Lower bounds from smaller clusters, for a negative biexciton with hole mass 1 and electron mass 12

Five point charges move in continuous three-dimensional space, with H = Σ pᵢ²/2mᵢ + Σᵢ<ⱼ qᵢqⱼ/rᵢⱼ and ħ = 1. Particles 1 to 5 have charges −1, −1, −1, +1, +1 and masses 12, 12, 12, 1, 1. E is the bottom of the spectrum, at zero total momentum. No exclusion principle is imposed, as if identical particles were bosons or all had different internal states. Labels such as 14 name groups of particles. Bound E by splitting H.

Bounds are rounded outwards (lower ones down, upper ones up). Gaps, and percentages of them, come from the printed numbers.

If H is split into pieces, E is at least the sum of their ground energies. An attraction −g/r with kinetic energy νk²/2, where the momentum k is conjugate to the separation, has the ground energy −g²/(2ν). An isolated pair has ν = 1/mᵢ + 1/mⱼ:
attracting pairs | g | ν | energy alone
14, 15, 24, 25, 34, 35 | 1 | 13/12 | −6/13

Drop the repulsions (12, 13, 23, 45) and divide each particle's kinetic energy equally among its attractions. Rounded down, the pairs get ν₁₄ = ν₁₅ = ν₂₄ = ν₂₅ = ν₃₄ = ν₃₅ = 0.375, so E ≥ −½[6 × 1/0.375] = −8.0000. Tuning the shares was found to gain under 1%.

At zero total momentum p₁ can be eliminated, and any combination Σcₙpₙ with cⱼ − cᵢ = 1 (and c₁ = 0) is conjugate to the separation of i and j. A semidefinite program picks
k₁₄ = 0.283p₂ + 0.283p₃ + p₄ + 0.2p₅, ν₁₄ = 0.519
k₁₅ = 0.283p₂ + 0.283p₃ + 0.2p₄ + p₅, ν₁₅ = 0.519
k₂₄ = −0.283p₂ + 0.717p₄ − 0.083p₅, ν₂₄ = 0.519
k₂₅ = −0.283p₂ − 0.083p₄ + 0.717p₅, ν₂₅ = 0.519
k₃₄ = −0.283p₃ + 0.717p₄ − 0.083p₅, ν₃₄ = 0.519
k₃₅ = −0.283p₃ − 0.083p₄ + 0.717p₅, ν₃₅ = 0.519
To three decimals, Σνk² is 0.166p₂² + 0.166p₃² + 1.081p₄² + 1.081p₅² + 0.166p₂·p₃ + 0.166p₂·p₄ + 0.166p₂·p₅ + 0.166p₃·p₄ + 0.166p₃·p₅ + 0.168p₄·p₅, and twice the kinetic energy is 0.167p₂² + 0.167p₃² + 1.083p₄² + 1.083p₅² + 0.167p₂·p₃ + 0.167p₂·p₄ + 0.167p₂·p₅ + 0.167p₃·p₄ + 0.167p₃·p₅ + 0.167p₄·p₅. Unrounded, the latter minus the former is positive semidefinite. So E ≥ −½[6 × 1/0.519] ≥ −5.7804.

A triple can also keep part of a repulsion. Each takes a positive part of the kinetic form, which fixes its three ν (rounded here, with their shares of the isolated values; the rest of each is spent in triples that lack that pair). Its energy is at least inf (hφ)/φ for its Hamiltonian h and any φ > 0 (Barta). Here log φ is a polynomial of 255 terms in compactified distances, and Bernstein expansions verify the infimum. With optimized shares:
145 (and likewise 245, 345): potential −0.18/r₁₄ − 0.18/r₁₅ + (1/3)/r₄₅, with ν₁₄ = 0.1296 (12%), ν₁₅ = 0.1296 (12%), ν₄₅ < 0.0001. Its pair 14 alone would have −0.1250, and the triple is above −0.12517.
124 (and likewise 125, 134, 135, 234, 235): potential −0.41/r₁₄ − 0.41/r₂₄ + 0.5/r₁₂, with ν₁₄ = 0.3451 (32%), ν₂₄ = 0.3451 (32%), ν₁₂ = 0.0009 (0.54%). Its pair 14 alone would have −0.2436, and the triple is above −0.24528.
So E ≥ −3 × 0.12517 − 6 × 0.24528 ≥ −1.8472.

From above, 300 correlated Gaussians give E ≤ −1.0974, in ball arithmetic. Relative to that energy:
pieces | E ≥ | gap | seconds
pairs, equal shares | −8.0000 | 629% | –
pairs, mixed momenta | −5.7804 | 427% | 0.02
triples | −1.8472 | 68% | 39
Thus −1.8472 ≤ E ≤ −1.0974, from the row for triples. Triples close 84% of the gap that pairs leave.

The rest is uncertified. The triples' own trial energies add up to −1.8366, so up to about 1.4% of their gap comes from bounding them, and the rest from the splitting. With the repulsions dropped, the best triples would give about −5.51. In the Gaussian state the repulsion is 1.30 (12, 13, 23) and 0.475 (45), or 38% of the pairs' gap of 4.6830. Each triple's mean in that state exceeds its bound. The last column is the loss, relative to |E|, of the best splitting without that triple and its copies.
triple | mean | excess, over all copies | loss without it
145 (×3) | −0.01392 | 0.33375 | 21%
124 (×6) | −0.17595 | 0.41598 | 246%

The relaxations' optimal ⟨1/r⟩, beside the Gaussian state's:
pairs | coupling | pairs' optimum | triples' optimum | Gaussians
12, 13, 23 | +1 | dropped | 0.16 | 0.434
14, 15, 24, 25, 34, 35 | −1 | 1.93 | 0.69 | 0.662
45 | +1 | dropped | under 0.003 | 0.475